A particle in a wavy disc with the harmonic 1

A hard wall follows (0.8ρ cos t, ρ sin t), with ρ = 1 + 0.4 cos t. Bound the lowest eigenvalue λ of the continuum −∇² inside.

Bounds, including those on the sums u and v, are rounded outwards (lower ones down, upper ones up). Percentages come from the printed bounds.

The area is 0.864π, so Faber–Krahn gives λ ≥ 6.693. In polar coordinates, these two sums solve −∇²ψ = k²ψ exactly, for k = 2.61 and 2.68:

u = J₀(2.61r) + 1.1 J₁(2.61r) cos θ − 0.27 J₂(2.61r) cos 2θ − 0.1 J₃(2.61r) cos 3θ
v = J₀(2.68r) + 1.2 J₁(2.68r) cos θ − 0.24 J₂(2.68r) cos 2θ − 0.11 J₃(2.68r) cos 3θ

Along the part of the wall that symmetry doesn't repeat, with each term rounded to three decimals and left out if that gives zero:

t | r, θ | u on the wall | v on the wall
0° | 1.120, 0.0° | −0.233 + 0.404 − 0.131 − 0.030 = 0.010 | −0.261 + 0.406 − 0.117 − 0.034 = −0.006
15° | 1.130, 18.5° | −0.242 + 0.373 − 0.105 − 0.017 = 0.009 | −0.269 + 0.374 − 0.093 − 0.020 = −0.008
30° | 1.150, 35.8° | −0.261 + 0.302 − 0.041 + 0.009 = 0.009 | −0.287 + 0.299 − 0.037 + 0.011 = −0.014
45° | 1.162, 51.3° | −0.271 + 0.225 + 0.029 + 0.028 = 0.011 | −0.296 + 0.222 + 0.026 + 0.033 = −0.015
60° | 1.145, 65.2° | −0.256 + 0.158 + 0.085 + 0.030 = 0.017 | −0.282 + 0.158 + 0.076 + 0.034 = −0.014
75° | 1.090, 77.9° | −0.203 + 0.091 + 0.118 + 0.017 = 0.023 | −0.232 + 0.092 + 0.106 + 0.019 = −0.015
90° | 1.000, 90.0° | −0.101 + 0.124 = 0.023 | −0.134 + 0.112 = −0.022
105° | 0.886, 102.1° | 0.049 − 0.124 + 0.102 − 0.011 = 0.016 | 0.016 − 0.132 + 0.093 − 0.013 = −0.036
120° | 0.763, 114.8° | 0.229 − 0.266 + 0.061 − 0.012 = 0.012 | 0.198 − 0.289 + 0.056 − 0.014 = −0.049
135° | 0.649, 128.7° | 0.401 − 0.397 + 0.017 − 0.008 = 0.013 | 0.375 − 0.435 + 0.015 − 0.009 = −0.054
150° | 0.558, 144.2° | 0.535 − 0.492 − 0.019 − 0.002 = 0.022 | 0.514 − 0.542 − 0.017 − 0.002 = −0.047
165° | 0.500, 161.5° | 0.617 − 0.546 − 0.040 + 0.002 = 0.033 | 0.599 − 0.604 − 0.037 + 0.003 = −0.039
180° | 0.480, 180.0° | 0.644 − 0.562 − 0.046 + 0.004 = 0.040 | 0.627 − 0.623 − 0.043 + 0.004 = −0.035

A fine grid with a bound on the second derivative proves u ≥ 0.0085 and v ≤ −0.0050 on the whole wall. As v(0) = 1, a nodal domain of v lies inside, so λ ≤ 2.68² = 7.1824. If u were negative somewhere inside, that nodal domain would have the level 2.61², and so by Faber–Krahn an area of at least 0.8489π. For r ≤ 0.15, |Jₘ(x)| ≤ (x/2)ᵐ/m! gives u ≥ J₀(0.3915) − 0.221 > 0. The remaining area 0.8415π is too small. So u is positive, and by Barta λ ≥ 2.61² = 6.8121. Linear programs for the coefficients, which must leave a margin for the gaps in the grid, give:

highest order | lower | upper | gap/upper | time
0 | 4.28 | none found | – | 0.2 s
1 | 5.78 | 7.96 | 27% | 0.4 s
2 | 6.79 | 7.13 | 4.8% | 0.4 s
4 | 6.926 | 6.997 | 1.0% | 0.5 s
7 | 6.953 | 6.968 | 0.22% | 0.7 s
11 | 6.9588 | 6.9619 | 0.045% | 1.1 s
17 | 6.9595 | 6.9613 | 0.026% | 1.3 s

The best lower bound, 6.9595, beats Faber–Krahn by 4.0%.